A particle in a wavy disc with the harmonics 2, 5 and 6

A hard wall follows (0.6ρ cos t, ρ sin t), with ρ = 1 + 0.2 cos 2t + 0.05 cos 5t + 0.02 cos 6t. Bound the lowest eigenvalue λ of the continuum −∇² inside.

Bounds, including those on the sums u and v, are rounded outwards (lower ones down, upper ones up). Percentages come from the printed bounds.

The area is 0.61287π, so Faber–Krahn gives λ ≥ 9.436. In polar coordinates, these two sums solve −∇²ψ = k²ψ exactly, for k = 3.02 and 3.2:

u = J₀(3.02r) + 0.04 J₁(3.02r) cos θ − 0.24 J₂(3.02r) cos 2θ + 0.19 J₃(3.02r) cos 3θ + 0.05 J₄(3.02r) cos 4θ + 2.2 J₅(3.02r) cos 5θ + 6.1 J₆(3.02r) cos 6θ
v = J₀(3.2r) − 0.09 J₂(3.2r) cos 2θ + 0.18 J₃(3.2r) cos 3θ − 0.42 J₄(3.2r) cos 4θ + 1.4 J₅(3.2r) cos 5θ + 5.4 J₆(3.2r) cos 6θ

Along the part of the wall that symmetry doesn't repeat, with each term rounded to four decimals and left out if that gives zero:

t | r, θ | u on the wall | v on the wall
0° | 0.762, 0.0° | 0.0549 + 0.0216 − 0.0994 + 0.0342 + 0.0028 + 0.0295 + 0.0162 = 0.0598 | −0.0173 − 0.0393 + 0.0369 − 0.0285 + 0.0244 + 0.0199 = −0.0039
15° | 0.753, 24.1° | 0.0698 + 0.0199 − 0.0655 + 0.0102 − 0.0003 − 0.0141 − 0.0123 = 0.0077 | −0.0023 − 0.0260 + 0.0110 + 0.0030 − 0.0117 − 0.0151 = −0.0411
30° | 0.748, 43.9° | 0.0785 + 0.0158 − 0.0037 − 0.0218 − 0.0026 − 0.0209 − 0.0017 = 0.0436 | 0.0066 − 0.0015 − 0.0235 + 0.0266 − 0.0173 − 0.0021 = −0.0112
45° | 0.795, 59.0° | 0.0013 + 0.0107 + 0.0487 − 0.0377 − 0.0018 + 0.0153 + 0.0205 = 0.0570 | −0.0707 + 0.0192 − 0.0405 + 0.0183 + 0.0126 + 0.0251 = −0.0360
60° | 0.866, 70.9° | −0.1041 + 0.0061 + 0.0869 − 0.0381 + 0.0010 + 0.0522 + 0.0138 = 0.0178 | −0.1732 + 0.0336 − 0.0405 − 0.0102 + 0.0428 + 0.0167 = −0.1308
75° | 0.856, 80.9° | −0.0900 + 0.0030 + 0.1042 − 0.0203 + 0.0033 + 0.0356 − 0.0179 = 0.0179 | −0.1597 + 0.0404 − 0.0217 − 0.0336 + 0.0292 − 0.0217 = −0.1671
90° | 0.780, 90.0° | 0.0258 + 0.1017 + 0.0030 − 0.0185 = 0.1120 | −0.0464 + 0.0401 − 0.0308 − 0.0226 = −0.0597
105° | 0.762, 99.1° | 0.0555 − 0.0034 + 0.0943 + 0.0157 + 0.0022 − 0.0211 − 0.0093 = 0.1339 | −0.0167 + 0.0373 + 0.0170 − 0.0229 − 0.0174 − 0.0114 = −0.0141
120° | 0.820, 109.1° | −0.0370 − 0.0066 + 0.0835 + 0.0340 + 0.0008 − 0.0410 + 0.0102 = 0.0439 | −0.1084 + 0.0327 + 0.0364 − 0.0085 − 0.0337 + 0.0124 = −0.0691
135° | 0.854, 121.0° | −0.0866 − 0.0098 + 0.0515 + 0.0439 − 0.0023 − 0.0209 + 0.0304 = 0.0062 | −0.1565 + 0.0200 + 0.0467 + 0.0231 − 0.0172 + 0.0370 = −0.0469
150° | 0.810, 136.1° | −0.0213 − 0.0147 − 0.0040 + 0.0261 − 0.0034 + 0.0300 − 0.0026 = 0.0101 | −0.0931 − 0.0016 + 0.0280 + 0.0348 + 0.0247 − 0.0032 = −0.0104
165° | 0.736, 155.9° | 0.0970 − 0.0202 − 0.0640 − 0.0097 − 0.0003 + 0.0128 − 0.0109 = 0.0047 | 0.0253 − 0.0255 − 0.0105 + 0.0028 + 0.0106 − 0.0133 = −0.0106
180° | 0.702, 180.0° | 0.1552 − 0.0226 − 0.0909 − 0.0282 + 0.0021 − 0.0203 + 0.0102 = 0.0055 | 0.0847 − 0.0364 − 0.0307 − 0.0215 − 0.0168 + 0.0125 = −0.0082

A fine grid with a bound on the second derivative proves u ≥ 0.0045 and v ≤ −0.0038 on the whole wall. As v(0) = 1, a nodal domain of v lies inside, so λ ≤ 3.2² = 10.24. If u were negative somewhere inside, that nodal domain would have the level 3.02², and so by Faber–Krahn an area of at least 0.6340π. The area 0.61287π is too small. So u is positive, and by Barta λ ≥ 3.02² = 9.1204, which falls short of the first bound. Linear programs for the coefficients, which must leave a margin for the gaps in the grid, give:

highest order | lower | upper | gap/upper | time
0 | 7.5 | 11.8 | 36% | 0.2 s
1 | 7.6 | 11.0 | 31% | 0.4 s
2 | 8.5 | 10.7 | 21% | 0.4 s
4 | 8.8 | 10.4 | 15% | 0.5 s
7 | 9.36 | 10.00 | 6.4% | 0.6 s
11 | 9.54 | 9.84 | 3.0% | 1.0 s
17 | 9.62 | 9.77 | 1.5% | 1.5 s

The best lower bound, 9.62, beats Faber–Krahn by 1.9%.